One electron on the bare nuclei of C₄H₇N (SMILES C=C=CNC)

The 12 nuclei of C₄H₇N are fixed by this idealized Z-matrix, in bohr and degrees:
C1
C2 C1 2.45
C3 C2 2.45 C1 180
N4 C3 2.6 C2 120
C5 N4 2.75 C3 124 C2 −165
H6 C1 2.05 C2 121 N4 105
H7 C1 2.05 C2 120 H6 180
H8 C3 2.05 C2 122 N4 175
H9 N4 1.9 C3 114 C2 −15
H10 C5 2.05 N4 111 C3 −50
H11 C5 2.05 N4 110 C3 −170
H12 C5 2.05 N4 111 C3 70
One nonrelativistic electron in ℝ³ has H = −½Δ − Σ Zᵢ/rᵢ in atomic units. We enclose the deepest levels of this ion, C₄H₇N³⁷⁺.

Bounds are rounded outwards (lower ones down, upper ones up). Percentages come from the printed numbers.

Near a nucleus Z, the other 11 attract by Φ + U₁ + U₂ + …, where the multipole Uₗ has the angular mean square (Mₗrˡ)²/(2l+1), so M₁ is the field. Its 1s level should be near e = −Z²/2 − Φ. Distances are shown rounded, but all sums use them unrounded.
C1: Φ = 6/2.45 + 6/4.9 + 7/6.60 + 6/9.24 + 2×1/2.05 + 1/6.23 + 1/6.38 + 1/10.1 + 1/10.5 + 1/9.81 ≈ 6.974, so e ≈ −24.974. The fields, 1.0 from C2, 0.25 from C3, 0.24 from H6, 0.24 from H7 and 7 more, combine to M₁ = 1.30; M₂ = 0.490 and M₃ = 0.245.
C2: Φ = 2×6/2.45 + 7/4.37 + 6/6.91 + 1/3.92 + 1/3.90 + 1/3.94 + 1/4.64 + 1/7.64 + 1/8.32 + 1/7.55 ≈ 8.730, so e ≈ −26.730. The fields, 1.0 from C1, 1.0 from C3, 0.37 from N4, 0.13 from C5 and 7 more, combine to M₁ = 0.513; M₂ = 0.924 and M₃ = 0.022.
C3: Φ = 6/4.9 + 6/2.45 + 7/2.6 + 6/4.72 + 1/6.21 + 1/6.19 + 1/2.05 + 1/3.79 + 1/5.23 + 1/6.37 + 1/5.47 ≈ 9.241, so e ≈ −27.241. The fields, 1.0 from N4, 1.0 from C2, 0.27 from C5, 0.25 from C1 and 7 more, combine to M₁ = 1.01; M₂ = 0.627 and M₃ = 0.315.
N4: Φ = 6/6.60 + 6/4.37 + 6/2.6 + 6/2.75 + 1/7.93 + 1/7.64 + 1/3.99 + 1/1.9 + 2×1/3.98 + 1/3.95 ≈ 8.561, so e ≈ −33.061. The fields, 0.89 from C3, 0.79 from C5, 0.31 from C2, 0.28 from H9 and 7 more, combine to M₁ = 0.801; M₂ = 0.519 and M₃ = 0.251.
C5: Φ = 6/9.24 + 6/6.91 + 6/4.72 + 7/2.75 + 2×1/10.4 + 1/5.16 + 1/3.96 + 3×1/2.05 ≈ 7.435, so e ≈ −25.435. The fields, 0.93 from N4, 0.27 from C3, 0.24 from H10, 0.24 from H11 and 7 more, combine to M₁ = 1.21; M₂ = 0.307 and M₃ = 0.231.

Cutting space into disjoint balls and their exterior, with Neumann conditions, lowers every level. For a nucleus alone in a ball of radius d, the slopes of hydrogen's regular s and p solutions at Zd give floors, in units of Z²: N (d = 0.8) has its first two levels above −0.503×49 and −0.181×49; C (d = 0.9) has its first two levels above −0.504×36 and −0.183×36; H (d = 0.6) has no level under −2.557. In N4's ball the others attract by at most Σ Z/(distance − 0.8) ≈ 6/5.80 + 6/3.57 + 6/1.8 + 6/1.95 + 1/7.13 + 1/6.84 + 1/3.19 + 1/1.1 + 2×1/3.18 + 1/3.15, which rounds up to 11.6. The exterior's potential is harmonic, so it is lowest on some ball's surface. For each ball, here are that attraction, the floors under its first two levels, and the floor under the potential on its surface.
ball | others | first | second | surface
C1 | 9.8 | −28.0 | −16.4 | −16.5
C2 | 12.5 | −30.7 | −19.1 | −19.2
C3 | 13.3 | −31.5 | −19.9 | −20.0
N4 | 11.6 | −36.3 | −20.5 | −20.4
C5 | 10.5 | −28.7 | −17.1 | −17.2
H9 (the worst H) | 12.8 | −15.4 | – | −14.5
So at most 5 levels lie under ρ = −20.5, set by N4's second level, and the ground energy is at least −36.3, against −722 for the united atom.

With that count, Temple's lower bound lies about σ²/(−20.5 − e) under the energy of a trial function with variance σ². A plain 1s has σ² ≈ M₁²/Z² + 9M₂²/2Z⁴ + 45M₃²/Z⁶. The factor 1 + Σ Uₗ(1/(lZ²) + r/((l+1)Z)), over l ≤ L, cancels those multipoles and gains about 9M₁²/4Z⁴ + 15M₂²/2Z⁶ + 525M₃²/8Z⁸.
C1: σ² ≈ 1.30²/36 + 0.490²/288 + 0.245²/1037 ≈ 0.048, and with every remainder bounded it is at most 0.049, costing 0.049/4.47 = 0.011. Polarizing gains 0.0029 + 3.9×10⁻⁵ + 2.3×10⁻⁶, and leaves σ² ≤ 0.0014, 0.00020, 0.00011 for L = 1, 2, 3.
C2: σ² ≈ 0.513²/36 + 0.924²/288 + 0.022²/1037 ≈ 0.010, and with every remainder bounded it is at most 0.011, costing 0.011/6.23 = 0.0018. Polarizing gains 0.00046 + 0.00014 + 1.9×10⁻⁸, and leaves σ² ≤ 0.0032, 3.3×10⁻⁵, 3.1×10⁻⁵ for L = 1, 2, 3.
C3: σ² ≈ 1.01²/36 + 0.627²/288 + 0.315²/1037 ≈ 0.030, and with every remainder bounded it is at most 0.030, costing 0.030/6.74 = 0.0045. Polarizing gains 0.0018 + 6.3×10⁻⁵ + 3.9×10⁻⁶, and leaves σ² ≤ 0.0016, 0.00018, 4.6×10⁻⁵ for L = 1, 2, 3.
N4: σ² ≈ 0.801²/49 + 0.519²/534 + 0.251²/2614 ≈ 0.014, and with every remainder bounded it is at most 0.014, costing 0.014/12.6 = 0.0011. Polarizing gains 0.00060 + 1.7×10⁻⁵ + 7.2×10⁻⁷, and leaves σ² ≤ 0.00056, 3.5×10⁻⁵, 5.5×10⁻⁶ for L = 1, 2, 3.
C5: σ² ≈ 1.21²/36 + 0.307²/288 + 0.231²/1037 ≈ 0.041, and with every remainder bounded it is at most 0.042, costing 0.042/4.94 = 0.0085. Polarizing gains 0.0025 + 1.5×10⁻⁵ + 2.1×10⁻⁶, and leaves σ² ≤ 0.00067, 0.00016, 8.1×10⁻⁵ for L = 1, 2, 3.

Lehmann's method treats the 5 functions together: if (H−λ)(H−ρ) is negative on the span of m of them, m levels lie between λ and ρ. Terms between sites are bounded by Cauchy–Schwarz. This and Ritz's upper bounds take 0.7 s of interval arithmetic. The table has each level's enclosure without polarization, its widths before rounding as L grows, and the best enclosure.
level | near | L=0 | widths at L=1, 2, 3 | best | width/Φ
1 | N4 | [−33.0619, −33.0607] | 4×10⁻⁵, 3×10⁻⁶, 4×10⁻⁷ | [−33.0613924, −33.0613918] | 7×10⁻⁶%
2 | C3 | [−27.2454, −27.2409] | 0.0002, 3×10⁻⁵, 1×10⁻⁵ | [−27.24276, −27.24273] | 0.0003%
3 | C2 | [−26.7318, −26.7300] | 0.0005, 9×10⁻⁶, 9×10⁻⁶ | [−26.730671, −26.730661] | 0.0001%
4 | C5 | [−25.4438, −25.4353] | 0.0001, 3×10⁻⁵, 2×10⁻⁵ | [−25.43792, −25.43789] | 0.0004%
5 | C1 | [−24.985, −24.973] | 0.0003, 4×10⁻⁵, 2×10⁻⁵ | [−24.97684, −24.97681] | 0.0004%

The C levels spread over at least 2.26, from C3 up to C1. To more digits C1's e is in [−24.9738011, −24.9738010], so level 5 lies between 0.00300 and 0.00304 below it. The balls' −36.3 was 9.8% too low.